Which of these steps are valid? Checking proposed lower bounds for the ⁴S° energy of Kr²⁹⁺

In Kr²⁹⁺, N = 7 electrons move around a fixed nucleus of charge Z = 36. In atomic units their nonrelativistic Hamiltonian is H = Σ h_i + Σ 1/r_ij, with h = −½∇² − Z/r and the second sum over the 21 pairs. We bound E, the lowest energy with total spin S = 3/2, orbital angular momentum L = 0 and odd parity, in the continuum and not just in a basis set. H conserves those and the z components of S and L, so we fix them all. States and levels of H always mean those of this sector. Working is shown rounded, but the final bounds have been verified in interval arithmetic from the exact integrals. Bounds on E are rounded outwards, and other bounds may be too. Some working uses unrounded values, so its last digits may not match, and a number printed as zero may only be small.

Shells and pairs
The levels of h are −Z²/2n², which is −648 for the K shell (1s) and −162 for the L shell (2s and 2p). Call everything orthogonal to them external, or X. There h ≥ −Z²/18 = −72.0. The lowest occupation of the shells is K²L⁵, with a one-electron energy of −(13/8)Z² = −2106. Its only ⁴S° term comes from the configuration 1s² 2s² 2p³. Call it Φ. Here are the hydrogenic pair states, with the mean number of pairs that Φ has in each.
pair | number | ⟨r₁₂⟩ | ⟨1/r₁₂⟩
1s² ¹S | 1 | 0.06076 | 22.50
1s2s ¹S | 1 | 0.1714 | 8.346
1s2s ³S | 3 | 0.1739 | 6.765
1s2p ¹P° | 3/2 | 0.1419 | 9.355
1s2p ³P° | 9/2 | 0.1495 | 8.126
2s² ¹S | 1 | 0.2351 | 5.414
2s2p ¹P° | 3/2 | 0.1868 | 6.891
2s2p ³P° | 9/2 | 0.2474 | 4.781
2p² ¹S | 0 | 0.1898 | 7.805
2p² ³P | 3 | 0.2005 | 5.906
2p² ¹D | 0 | 0.1962 | 6.666
The pairs 2s² ¹S and 2p² ¹S have the same symmetry. The element between them is 0.05244 for r₁₂.

The upper bound
Summed over the pairs, the repulsion is 22.50 + 8.346 + 3·6.765 + (3/2)·9.355 + (9/2)·8.126 + 5.414 + (3/2)·6.891 + (9/2)·4.781 + 3·5.906 = 156.7, so the hydrogenic state has the energy −1949.3. With Z − q in place of Z in its orbitals, it has −(13/8)(Z² − q²) + 4.354(Z − q). That is least at q = 1.34, and gives E ≤ −1952.1. Hydrogenic orbitals with the separate charges 35.6 for 1s, 34.2 for 2s and 33.1 for 2p, made orthogonal in order of n, give E ≤ −1953.8.

A valid lower bound to start from
Bazley's inequality says that 1/r₁₂ ≥ Π(Π r₁₂ Π)⁻¹Π for any projector Π on pair states. For each pair we may choose Π according to where the other electrons are, since that commutes with everything that acts on the pair. Take Π to project on the KK, KL or LL pair states, whichever makes the number of K electrons 2. The resulting Hamiltonian conserves the occupation of the shells. With two K electrons, each pair within the K and L shells keeps a repulsion of 1/⟨r₁₂⟩. The exception is 2s² ¹S with 2p² ¹S, whose 2 × 2 matrix has to be inverted. That gives them 4.532 and 5.615, with −1.252 between them. All other pairs keep nothing.

Φ keeps a repulsion of 16.46 + 5.834 + 3·5.749 + (3/2)·7.047 + (9/2)·6.690 + 4.532 + (3/2)·5.352 + (9/2)·4.042 + 3·4.987 = 125.9, which gives an energy of −1980.1. Each other occupation that occurs in the sector has a floor under its energy.
occupation | one-electron energy ≥ | lowest term | repulsion kept | floor
K²L⁴X | −2016.0 | 1s² 2s² 2p² with 1s² 2p⁴ ³P | 93.6 | −1922.4
K²L³X² | −1926.0 | 1s² 2s² 2p with 1s² 2p³ ²P° | 66.2 | −1859.8
Of the remaining occupations that symmetry doesn't rule out, K²L²X³ has the lowest floor, −1792.2.
So −1980.1 ≤ E ≤ −1953.8. Here, as exercises, are some proposals for other steps that a proof might take. We set them knowing the answers, and any of them may be wrong on purpose. An operator inequality has to hold in every state, so one test function can refute it, but only an argument can confirm it.

Proposal 1
Use Temple's inequality, E ≥ μ − σ²/(β − μ), where μ and σ² are the mean and variance of H in Φ. For the second level β, take μ plus the one-electron energy needed to reach K²L⁴X.
Check: Here μ = −1949.3 and σ² = 1262. With β = −1859.3, the formula gives −1963.3. The inequality needs β to be above μ, and no higher than the true second level. This β assumes that an excited state has as much repulsion as Φ. But the matrix of H on Φ and the hydrogenic 1s² 2s² 2p² 3p states of the same term has a second eigenvalue of −1875.5, and the true second level can only be lower. So the step is false. What we have proved is that H is at least −1922.5 on the sector's states orthogonal to Φ, so by the min-max principle its second level is at least that. With that β, Temple's inequality gives E ≥ −1996.3.

Proposal 2
For the pair state ψ = 1s2s ³S, use 1/r₁₂ ≥ w|ψ⟩⟨ψ| with w = ⟨r₁₂⟩/⟨r₁₂²⟩.
Check: Here w = 0.1739/0.03472 = 5.01. The sharpest test is the function f = r₁₂ψ, for which the left side is ⟨f|1/r₁₂|f⟩ = ⟨r₁₂⟩ = 0.174 and the right side is w⟨r₁₂⟩² = 0.152. So the step is valid, and follows from Bazley's inequality, which keeps 1/0.1739 = 5.75.

Proposal 3
Let the pair state ψ = 1s2p ³P° keep more, at the price of an attraction in every other pair state: 1/r₁₂ ≥ 6.87|ψ⟩⟨ψ| − κ(1 − |ψ⟩⟨ψ|), with κ = 4.
Check: This gives up 8.126 − 6.87 = 1.26 in ψ. Test it on f = [1 + c(r₁₂ − ⟨r₁₂⟩)]ψ, which keeps the electrons further apart and has ⟨ψ|f⟩ = 1. With u = ⟨r₁₂⟩⟨1/r₁₂⟩ − 1 = 0.215, its repulsion is ⟨1/r₁₂⟩ − 2cu + c²u⟨r₁₂⟩, and its weight outside ψ is c² times the variance of r₁₂, which is 0.00397. At the worst c, 4.47, we find that ψ must give up at least 0.215²/(0.215·0.149 + 4·0.00397) = 0.961. The step passes that test, but a test is no proof. For a sufficient condition, the Schur complement shows that it is enough to give up 1/(1/Δ + κ/σ²), where Δ = ⟨1/r₁₂⟩ − 1/⟨r₁₂⟩ = 1.44 and σ² = 18.1 is the variance of 1/r₁₂. That comes to 1.09, so the step is valid.

Proposal 4
Let each K electron screen the others like a point charge of 0.9. That is, for a pair with exactly one electron in the 1s orbital, take the mean of 1/r₁₂ to be at least 0.9 times the other electron's mean of 1/r.
Check: An L electron has ⟨1/r⟩ = Z/4. So the KL pairs of Φ would need a repulsion of at least 81.0, and have 8.346 + 3·6.765 + (3/2)·9.355 + (9/2)·8.126 = 79.2. So the step is false, even in Φ. No positive charge would do, since an electron close to the nucleus has any large 1/r, while the potential of the 1s cloud never exceeds 36.

Proposal 5
Keep part of the repulsion in all the other pair states too. With ψ = 2s2p ³P°, V = 1/r₁₂ and Q = 1 − |ψ⟩⟨ψ|, use V ≥ 4.04|ψ⟩⟨ψ| + 0.2QVQ.
Check: Bazley's loss Δ = 4.781 − 1/0.2474 = 0.739 is a Schur complement: it is what the coupling QVψ costs when all of QVQ is there to resist it. With only 0.8 of QVQ left, the cost is Δ/0.8 = 0.924, and it is reached by f = [1 + c(r₁₂ − ⟨r₁₂⟩)]ψ with c = 1/(0.8⟨r₁₂⟩) = 5.05. So ψ can keep up to 3.857, and the step is false.

Proposal 6
Bound the repulsion from above by the kinetic energy, so as to control a term of the wrong sign. For triplet pairs such as 2p² ³P, use 1/r₁₂ ≤ 0.022(−½∇₁² − ½∇₂²) + 1.4.
Check: In that state the two sides are 5.91 and 8.53. The pair's kinetic energy is that of its centre of mass, which can be as small as we like, plus −∇² in the relative position. A triplet's relative motion has odd angular momentum, at least l = 1. So we need the lowest such level of the hydrogenic operator −0.022∇² − 1/r, which is −1/(16·0.022) = −2.84, to be at least −1.4. The step is false.

Proposal 7
Use the screened 2p orbitals of charge 33.1, with projector p, in place of the hydrogenic ones. For l = 1, bound the one-electron operator by h ≥ −162.19p − 120(1 − p).
Check: In the screened orbital itself ⟨h⟩ = −160.95, so no harm shows there. But h couples it to other orbitals. Its squared overlap with the true 2p is [4·33.1·36/69.1²]⁵ = 0.99122. In the true orbital the left side is −162.00, and the right side is −162.19·0.99122 − 120·0.00878 = −161.82. So the step is false. To find a valid coefficient, note that h + 120 has one negative level with l = 1, and that the next level of h is −72.00. So the mean of its inverse in the screened orbital is at most G = −0.99122/42.00 + 0.00878/48.00 = −0.02342. Since that is negative, h + 120 ≥ p/G. Any coefficient of p up to −120 + 1/G = −162.71 is therefore valid.